Free energy of the spin-½ transverse-field Ising ferromagnet on the stacked square–octagon lattice at T = 2

The infinite stacked square–octagon lattice has sites A, B, C and D in each cell (x,y,z). The bonds are A–A(0,0,1), A–B, A–C, A–D(0,−1,0), B–B(0,0,1), B–C(−1,0,0), B–D, C–C(0,0,1), C–D, D–D(0,0,1) and their translates, where a bare letter means cell 0. Each site has Pauli matrices X, Y, Z, and H is the sum of −XᵢXⱼ over bonds and −Zᵢ over sites. Bound f = −T ln tr e^(−H/T) per site.

Bounds are rounded outwards (lower ones down, upper ones up). Gaps and their scale Δ come from the printed numbers, and Δ is rounded up.

Cover the lattice with copies of a tile of N sites. The product of their Gibbs states gives Nf ≤ −T ln tr e^(−H_tile/T) + ⟨cut bonds⟩ (Gibbs–Bogoliubov).

The tile 1 = A, 2 = B, 3 = C, 4 = D has these levels.
even number of ↓: the characteristic polynomial has the factor E⁴ − 32E² + 128, and the levels are −5.226, −2.165, 0 (×4), 2.165, 5.226
odd number of ↓: −2 − 2√2, −2 (×2), 2 − 2√2, −2 + 2√2, 2 (×2), 2 + 2√2
With them unrounded, the trace is e^(2.61) + e^(2.41) + e^(1.08) + 2e^(1) + e^(0.41) + … ≈ 40.62, and the cut bonds average zero, so f ≤ −1.8521.

These are the bounds from the most compact tiles found, with times that leave out that search.
N | bonds kept | f ≤ | time
4 | 4 of 10 | −1.8521 | <0.01 s
8 | 12 of 20 | −2.0133 | 0.02 s

Now order the sites by z, then y, then x, then letter. Give each a shield, a few earlier sites, and let h be its bonds to earlier sites plus its field. By strong subadditivity, f is at least the mean over sites of ⟨h⟩ − T[S(site and shield) − S(shield)]. Each term alone is at least −T ln λmax(R), where R is e^(−h/T) traced over the site.
A has the earlier neighbours D(0,−1,0), A(0,0,−1), and R has eigenvalues 2.255 (×2), 3.386 (×2). Its shield then grows by C(−1,0,0), C(0,0,−1).
B has the earlier neighbours A, C(−1,0,0), B(0,0,−1), and R has eigenvalues 2.521 (×6), 5.066 (×2). Its shield then grows by D(0,0,−1).
C has the earlier neighbours A, C(0,0,−1), and R has eigenvalues 2.255 (×2), 3.386 (×2). Its shield then grows by B, B(1,0,−1).
D has the earlier neighbours C, B, D(0,0,−1), and R has eigenvalues 2.521 (×6), 5.066 (×2). Its shield then grows by A(0,1,−1).
So −(1/2) ln(3.386 × 5.066 × 3.386 × 5.066) gives f ≥ −2.85. The Markov entropy decomposition instead minimizes that mean over density matrices that agree wherever their images under H's symmetries overlap, with shields grown to k sites. Its gap to the best tiling's f ≤ −2.0133 is given relative to Δ = 1.26, the most that the best lower bound lets f lie below −T ln 2.
k | unknown averages | f ≥ | gap/Δ | time
2 | 96 | −2.7590 | 59% | 0.3 s
3 | 182 | −2.6890 | 54% | 0.3 s
4 | 704 | −2.6401 | 50% | 2 s

These are some uncertified averages in the density matrices that attain those bounds, with a dash where none of them holds the sites.
average | k = 2 | k = 3 | k = 4
⟨XX⟩ on A, A(0,0,1) | 0.809 | 0.847 | 0.872
⟨XX⟩ on A, B | 0.809 | 0.816 | 0.880
⟨XX⟩ on A, D(0,−1,0) | 0.809 | 0.841 | 0.889
⟨Z⟩ on A | 0.204 | 0.216 | 0.211
⟨XX⟩ on A, C(−1,0,0) | 0.958 | 0.849 | 0.894
⟨XX⟩ on D(0,−1,0), A(0,0,−1) | 0.958 | 0.930 | 0.887
⟨XX⟩ on D(0,−1,0), C(−1,0,0) | – | 0.940 | 0.929
⟨XX⟩ on A(0,0,−1), C(−1,0,0) | – | 0.946 | 0.920
⟨XX⟩ on A, B(0,0,−1) | 0.958 | 0.886 | 0.882

With translations as the only lattice symmetry, k = 3 gives −2.7035. For comparison, the high-temperature series −T ln 2 − (7/4)T⁻¹ − (5/8)T⁻³ is no bound. It is set beside the bounds on f here.
T | k = 3 ≥ | tiles ≤ | series
8 | −5.876 | −5.701 | −5.765
4 | −3.459 | −3.086 | −3.220
2 | −2.689 | −2.013 | −2.339
1 | −2.602 | −1.761 | −3.068
1/2 | −2.601 | −1.712 | −8.847